A spin-8 Bose gas with collision energies 1, 4, 1, 3, 6, 0, 0, 8, 4: bounds for all particle numbers

N bosons of spin f = 8 share one spatial mode, so each has 17 states. With n_F the number of pairs of total spin F = 0, 2, 4, 6, 8, 10, 12, 14, 16,
H = n₀ + 4 n₂ + n₄ + 3 n₆ + 6 n₈ + 8 n₁₄ + 4 n₁₆.
Bound the ground-state energy E_N for every N, and the energy per pair e = lim 2E_N/N².

Bounds are rounded outwards (lower ones down, upper ones up), and the certificate's constant and x_F terms down. Gaps and percentages come from the printed numbers, and pair fractions are rounded to sum to 1.

The energy per pair is linear in the fractions x_F of pairs with each F, and any condensate bounds it from above. In one Zeeman state the x_F are squared Clebsch–Gordan coefficients, and the energies are about 4 for |8⟩, 5.935 for |7⟩, 3.609 for |6⟩, 2.950 for |5⟩, 3.980 for |4⟩, 3.716 for |3⟩, 3.359 for |2⟩, 3.576 for |1⟩ and 3.432 for |0⟩. The lowest has x = (0, 0, 0, 0, 0, 286/1035, 364/2001, 91/465, 2800/8091). Among all superpositions of two Zeeman states, the following have the two lowest interior minima. The state √p |8⟩ + √(1 − p) |0⟩ has at most 4 p² + 3.4319 (1 − p)² + 2.1483 p(1 − p), which is at most 2.380 at p = 0.446. The state √p |5⟩ + √(1 − p) |−5⟩ has at most 2.9499 p² + 2.9499 (1 − p)² + 3.7395 p(1 − p), which is at most 2.410 at p = 1/2. Varying all 17 amplitudes gives e ≤ 2.047, with x ≈ (0.0588, 0.0100, 0.1163, 0.0002, 0.0515, 0.1969, 0.2771, 0.0911, 0.1981).

For k = 1, …, 16, the rank-k multipole's square, N + 2 Σ R_k(F) n_F with the 6j symbol R_k(F) = 17{8 8 F; 8 8 k}, isn't negative. So G_k = Σ R_k(F) x_F ≥ −1/(N − 1), which tends to 0. Minimizing over the x_F under such conditions bounds e from below. Start from e ≥ 0 at x₁₀ = 1, and each time impose the violated one that gains most. Only the closest runners-up are named, and bounds come from the unrounded minima.
1. G₂ = (2280 x₀ + 1999 x₂ + 1390 x₄ + 565 x₆ − 300 x₈ − 965 x₁₀ − 1126 x₁₂ − 415 x₁₄ + 1600 x₁₆)/2280 is −0.423 there. Imposing G₂ ≥ 0 gives e ≥ 0.297, at x₀ = 193/649 and x₁₀ = 456/649. In its place, G₆ (which was −0.093) would give 0.085, G₁ (which was −0.24) would give no gain and G₅ (which was −0.33) would give no gain.
2. G₁ = (−72 x₀ − 69 x₂ − 62 x₄ − 51 x₆ − 36 x₈ − 17 x₁₀ + 6 x₁₂ + 33 x₁₄ + 64 x₁₆)/72 is −0.463 there. Imposing G₁ ≥ 0 gives e ≥ 0.856, at x₀ = 44/221, x₁₂ = 240/377 and x₁₆ = 81/493. In its place, G₁₁ (which was −0.12) would give 0.419, G₉ (which was −0.51) would give 0.380 and G₅ (which was −0.53) would give 0.379.
3. G₇ = (−511290 x₀ − 27807 x₂ + 214705 x₄ − 106035 x₆ − 79875 x₈ + 162565 x₁₀ − 159159 x₁₂ + 200265 x₁₄ + 16900 x₁₆)/511290 is −0.392 there. Imposing G₇ ≥ 0 gives e ≥ 1.033, at x₄ ≈ 0.2183, x₁₀ ≈ 0.1294, x₁₂ ≈ 0.4484 and x₁₆ ≈ 0.2039. In its place, G₁₃ (which was −0.18) would give 1.001.
4. G₆ = (136344 x₀ + 33787 x₂ − 57638 x₄ − 14231 x₆ + 48156 x₈ − 12701 x₁₀ − 29146 x₁₂ + 47489 x₁₄ + 10816 x₁₆)/136344 is −0.184 there. Imposing G₆ ≥ 0 gives e ≥ 1.071, at x₀ ≈ 0.088, x₄ ≈ 0.049, x₁₀ ≈ 0.406, x₁₂ ≈ 0.223 and x₁₆ ≈ 0.234. In its place, G₈ (which was −0.055) would give 1.047.
5. G₅ = (−65208 x₀ − 28457 x₂ + 18326 x₄ + 24409 x₆ − 8844 x₈ − 21593 x₁₀ + 14586 x₁₂ + 5577 x₁₄ + 10816 x₁₆)/65208 is −0.120 there. Imposing G₅ ≥ 0 gives e ≥ 1.841, at x₀ ≈ 0.111, x₄ ≈ 0.232, x₁₀ ≈ 0.142, x₁₂ ≈ 0.140 and x₁₆ ≈ 0.375. In its place, G₉ (which was −0.14) would give 1.663.
6. G₉ = (−17480 x₀ + 5175 x₂ + 690 x₄ − 3915 x₆ + 5084 x₈ − 5309 x₁₀ + 5110 x₁₂ + 2761 x₁₄ + 64 x₁₆)/17480 is −0.103 there. Imposing G₉ ≥ 0 gives e ≥ 1.984, at x₀ ≈ 0.0670, x₂ ≈ 0.0207, x₄ ≈ 0.1111, x₁₀ ≈ 0.1917, x₁₂ ≈ 0.3162, x₁₄ ≈ 0.1375 and x₁₆ ≈ 0.1558. In its place, G₁₃ (which was −0.10) would give 1.898.
7. G₁₅ ≈ −x₀ − 0.1754 x₂ + 0.4561 x₄ + 0.3371 x₆ + 0.0952 x₈ + 0.0121 x₁₀ + 0.0006 x₁₂ + 1×10⁻⁵ x₁₄ + 3×10⁻⁸ x₁₆ is −0.017 there. Imposing G₁₅ ≥ 0 gives e ≥ 2.029, at x₀ ≈ 0.059, x₄ ≈ 0.111, x₈ ≈ 0.056, x₁₀ ≈ 0.205, x₁₂ ≈ 0.287, x₁₄ ≈ 0.100 and x₁₆ ≈ 0.182. In its place, G₃ (which was −0.087) would give 1.994.
All 16 now hold. As Σ x_F = 1,
x₀ + 4 x₂ + x₄ + 3 x₆ + 6 x₈ + 8 x₁₄ + 4 x₁₆ ≥ 2.029 + 0.42192 G₂ + 0.25107 G₁ + 3.4887 G₇ + 10.937 G₆ + 2.7513 G₅ + 3.3003 G₉ + 2.5966 G₁₅ + 1.7432 x₆,
so for every N, 2.029 N(N − 1) − 23.74689 N ≤ 2E_N ≤ 2.047 N(N − 1). This certificate is rounded.

Unrounded, the best condensate has, for k ≤ 8, G₁ ≈ 0, G₂ ≈ 0.034, G₃ ≈ 0, G₄ ≈ 0.22, G₅ ≈ 0, G₆ ≈ 0.00020, G₇ ≈ 0, G₈ ≈ 0.052. With its energy rounded up to 2.047, the excess of 0.018 over 2.029 comes from the certificate's terms (multiplier times value in the unrounded state), led by 0.42192·0.0340 for G₂ (80%) and 10.937·0.000196 for G₆ (12%). The other 8% is rounding and smaller terms.

Any q of the bosons have at least the q-particle ground energy, so that energy per pair also bounds e. It can be taken for the plain H, or after subtracting the best multiples of the G_k.
q | levels | e ≥, plain | e ≥, with G_k | gap | time
2 | 9 | 0.000 | 2.029 | 1.2% | 3 ms
3 | 41 | 0.610 | 2.029 | 1.2% | 0.3 s
4 | 177 | 0.610 | 2.029 | 1.2% | 1 s
Gaps are shares of 535/153 − 2.047, the gain over the mean pair energy. So 2.029 ≤ e ≤ 2.047. With the energy capped at that upper bound, the linear program proves that the optimal condensate has 0.048 ≤ x₀ and a spin per boson, √(72 G₁), of at most 1.98.

At finite N, the bounds on E_N are:
N | ≥ (same certificate) | ≥ (linear program at this N) | ≤ (diagonalization) | ≤ (condensate)
4 | −35.4 | 0.4 | 3.7 | 12.3
5 | −39.1 | 1.3 | 11.4 | 20.5
6 | −40.9 | 3.1 | 18.0 | 30.8
8 | −38.2 | 12.1 | 39.5 | 57.4